Ground state of 12 particles with the inverse-cube repulsion 1/r³ on a ring torus

12 identical classical particles lie on the torus (ρ − 2)² + z² = 1 (ρ is the distance from the z axis). Each of the 66 pairs adds v = 1/r³, with r the straight-line distance. Enclose the lowest energy E₀ over all configurations.

Bounds are rounded outwards (lower ones down, upper ones up). Gaps come from the printed bounds.

The tangent in r² at r = 4.43 gives v ≥ 0.028756 − 0.00087917r² (rounded outwards). All points lie in a ball of squared radius 9, so Σ_pairs r² ≤ 1296, and E₀ ≥ 0.75. A regular 12-gon at ρ = 3 has the distances 1.553, 3, 4.243, 5.196, 5.796, 6. Unrounded, they give v = 0.267, 0.0370, 0.0131, 0.00713, 0.00514, 0.00463, so E₀ ≤ 3.99.

The best of 600 numerical descents (point group D6d), with its particles grouped by place on the meridian, and with distances and energies from the unrounded positions:
particles | ρ | z | azimuths φ (°) | nearest r | Σv within
6 | 2.549 | 0.836 | 0 60 120 180 240 300 | 2.129 | 0.45453
6 | 2.549 | −0.836 | 30 90 150 210 270 330 | 2.129 | 0.45453
Pairs between rows add 1.51922. The total, verified and rounded up, gives E₀ ≤ 2.4283.

Let K(x, x′) = Σ_m K_m(s, s′) cos m(φ − φ′), s being the place on the meridian. If each K_m is a positive semidefinite form in a few functions of s, then Σ_ij K, with i = j included, is a sum of squares. Subtracting it and sharing the one-body terms among the pairs gives E₀ ≥ 66 min [v − 2K(x, x′) + W(x) + W(x′)] with W = −K(x, x)/11. With functions adapted to the trial configuration above, a semidefinite program picks K at sampled positions, and the minimum is then bounded rigorously on small cells that cover all positions. Its dual, the relaxed optimum, is a pair distribution that no configuration need have. The table gives its (uncertified) particle count and mean z in zones cut midway between the rows above, omitting zones with under 0.01 and merging neighbours whose means nearly coincide. Gaps are relative to 12a|v′(a)| = 3.73, with a = 2.13 the median nearest distance.
functions for m = 0, 1, … | relaxed optimum | lower bound | gap | seconds
4 1 1 | 12 at −0.01 | 1.30 | 30% | 7.6
4 3 2 1 | 12 at ≈0 | 1.902 | 14% | 5.4
6 5 3 2 2 1 | 5.96 at 0.79, 6.04 at −0.78 | 2.3953 | 0.88% | 9.1
8 7 5 5 3 3 2 1 1 | 6 at 0.84, 6 at −0.84 | 2.4271 | 0.032% | 16

A harmonic costs nothing on a thin ring where its own sum vanishes. On the trial's first row of 6, the unrounded angles give Σ_ij cos m(φ − φ′) = 0, 0, 0, 0, 0, 36, 0, 0 for m = 1 to 8. Most of the best kernel's gap of 0.0012 is lost in passing from sampled positions to whole cells.

In all, 2.4271 ≤ E₀ ≤ 2.4283, a gap of 0.032% against the tangent's 45%.